Ising model on the stretched triangular lattice, with J₁, J₂, J₃ and J₅

The infinite stretched triangular lattice consists of the integer points (x, y) with x + y even, with metric R² = x² + 5y². Each site has a spin σ = ±1, and H = Σ J σᵢσⱼ, counting each pair once, with couplings labelled by symmetry class.

class | R² | example | pairs per site
1 | 4 | (0,0) to (2,0) | 1
2 | 6 | (0,0) to (1,1) | 2
3 | 14 | (0,0) to (3,1) | 2
5 | 20 | (0,0) to (0,2) | 1

Bound the ground-state energy per site, E₀, for (J₁, J₂, J₃, J₅) = (−4, −3, 3, −3), (−20, 4, 1, 6), (5, 2, 1, 1), (3, 1, −2, −2) and (6, 2, −1, −1).

With spatial averages C = ⟨σᵢσⱼ⟩, the energy per site is E = J₁C₁ + 2J₂C₂ + 2J₃C₃ + J₅C₅. An inequality that holds in every state of a small cluster can be averaged over all the cluster's symmetry images. That makes it a linear constraint on these moments in any configuration, periodic or not. Below, a, b, c, … are the values on a cluster's sites, in order, and brackets give the classes of their pairs. Each step adds a constraint that the last optimum violates, and minimizes E again. The steps were picked from a wider search, with the final certificate known.

For (−4, −3, 3, −3), E = −4C₁ − 6C₂ + 6C₃ − 3C₅. Term by term, E ≥ −19 at the moments (C₁, C₂, C₃, C₅) = (1, 1, −1, 1).
On the triangle a (−2,0), b (0,0), c (1,1) [ab in class 1; bc in 2; ac in 3], ⟨(a−b+c)²⟩ = 3 − 2C₁ − 2C₂ + 2C₃ ≥ 1, as the sum is odd, so L₁ = 1 − C₁ − C₂ + C₃ ≥ 0. It was −2 at the last optimum; now linear programming gives E ≥ −11 at (−1, 1, −1, 1).
On the triangle a (0,0), b (2,0), c (1,1) [ab in 1; ac, bc in 2], (a+b−c)² ≥ 1 gives L₂ = 1 + C₁ − 2C₂ ≥ 0. It was −2; now E ≥ −29/3 at (−1/3, 1/3, −1, 1).
The certificate is E + 29/3 = (14/3)L₁ + (2/3)L₂ + (4/3)(1 + C₃) + 3(1 − C₅), in which no term is negative. From above, a search of periodic cells suggests σ = −1 only where x ≡ 0, 1, 2 mod 6 (6-site cell). Per cell 4 of 6, 4 of 12, 12 of 12 and 0 of 6 pairs are antiparallel, which matches the optimum, so E₀ = −29/3.
Relative to the ordering energy (a uniformly random configuration’s energy minus this one’s), 29/3, the gap went 97%, 14%, 0, and dropping one constraint reopens it to 97% (L₁) or 14% (L₂). For general couplings the multipliers are (−2J₁ − 2J₂)/3 on L₁, (J₁ − 2J₂)/3 on L₂, (2J₁ + 2J₂ + 6J₃)/3 on (1 + C₃) and −J₅ on (1 − C₅). Varying J₂ alone, the proof holds for −5 ≤ J₂ ≤ −2. Below −5 the structure is beaten by σ = +1 everywhere, with moments (1, 1, 1, 1). Above −2 it is beaten by σ = −1 only where x ≡ 0 mod 2 (2-site cell), with moments (1, −1, −1, 1).

For (−20, 4, 1, 6), E = −20C₁ + 8C₂ + 2C₃ + 6C₅. With L₁ and L₂, E ≥ −36 at (1, −1, −1, −1).
On (0,0), (1,1), (0,2) [ab, bc in 2; ac in 5], (a+b+c)² ≥ 1 gives L₃ = 1 + 2C₂ + C₅ ≥ 0. It was −2; now E ≥ −26 at (1, 0, 0, −1).
The certificate is E + 26 = 2L₁ + 5L₃ + 18(1 − C₁) + (1 + C₅). Take σ = −1 only where y ≡ 0, 1 mod 4 (4-site cell). Per cell 0 of 4, 4 of 8, 4 of 8 and 4 of 4 pairs are antiparallel, which matches the optimum, so E₀ = −26.
Relative to the ordering energy, 26, the gap went 38%, 0, and dropping one constraint reopens it to 7.7% (L₁) or 38% (L₃). As C₃ = L₁ + (1/2)L₃ − (1 − C₁) − (1/2)(1 + C₅), any configuration within ε of E₀ has −(1/2)ε ≤ C₃ ≤ (1/2)ε.

For (5, 2, 1, 1), E = 5C₁ + 4C₂ + 2C₃ + C₅. With L₁ to L₃, E ≥ −10 at (−1, −1, −1, 1).
On the sites of L₁, (a+b+c)² ≥ 1 gives L₄ = 1 + C₁ + C₂ + C₃ ≥ 0. It was −2; now E ≥ −6 at (−1, −1, 1, 1).
The certificate is E + 6 = L₃ + 2L₄ + 3(1 + C₁). Take σ = −1 only where x − y ≡ 0 mod 4 (2-site cell). Per cell 2 of 2, 2 of 4, 2 of 4 and 2 of 2 pairs are antiparallel, and the moments are (−1, 0, 0, −1), so E₀ = −6.
Relative to the ordering energy, 6, the gap went 67%, 0, and dropping one constraint reopens it to 33% (L₃) or 67% (L₄). The simpler choice of σ = +1 everywhere has moments (1, 1, 1, 1), so the certificate's nonzero terms are L₃ = 4, L₄ = 4 and 1 + C₁ = 2, and it lies 4 + 2·4 + 3·2 = 18 above the lower bound.

For (3, 1, −2, −2), E = 3C₁ + 2C₂ − 4C₃ − 2C₅. With L₁ to L₄, E ≥ −11 at (−1, −1, 1, 1).
On the sites of L₂, (a+b+c)² ≥ 1 gives L₅ = 1 + C₁ + 2C₂ ≥ 0. It was −2; now E ≥ −9 at (−1, 0, 1, 1).
On the sites of L₁, (a+b−c)² ≥ 1 gives L₆ = 1 + C₁ − C₂ − C₃ ≥ 0. It was −1; now E ≥ −23/3 at (−1/3, −1/3, 1, 1).
The certificate is E + 23/3 = (5/3)L₅ + (4/3)L₆ + (8/3)(1 − C₃) + 2(1 − C₅). Take σ = −1 only where x ≡ 0 mod 3 (3-site cell). Per cell 2 of 3, 4 of 6, 0 of 6 and 0 of 3 pairs are antiparallel, which matches the optimum, so E₀ = −23/3.
Relative to the ordering energy, 23/3, the gap went 43%, 17%, 0, and dropping one constraint reopens it to 43% (L₅) or 17% (L₆). For general couplings the multipliers are (J₁ + 2J₂)/3 on L₅, (2J₁ − 2J₂)/3 on L₆, (2J₂ − 2J₁ − 6J₃)/3 on (1 − C₃) and −J₅ on (1 − C₅). Varying J₃ alone, the proof holds for J₃ ≤ −2/3. Above −2/3 the structure is beaten by σ = −1 only where x ≡ 0, 1 mod 4 (4-site cell), with moments (−1, 0, 0, 1).

For (6, 2, −1, −1), E = 6C₁ + 4C₂ − 2C₃ − C₅. With L₁ to L₆, E ≥ −7 at (−1, 0, 0, 1).
The certificate is E + 7 = 3L₅ + 2L₆ + (1 + C₁) + (1 − C₅). Take σ = −1 only where x ≡ 0, 1 mod 4 (4-site cell). Per cell 4 of 4, 4 of 8, 4 of 8 and 0 of 4 pairs are antiparallel, which matches the optimum, so E₀ = −7.
Relative to the ordering energy, 7, dropping one constraint reopens the gap to 86% (L₅) or 29% (L₆). As C₃ = −(1/2)L₅ − L₆ + (3/2)(1 + C₁), any configuration within ε of E₀ has −(1/2)ε ≤ C₃ ≤ (3/2)ε.

The searches whose results were kept took 0.4 s.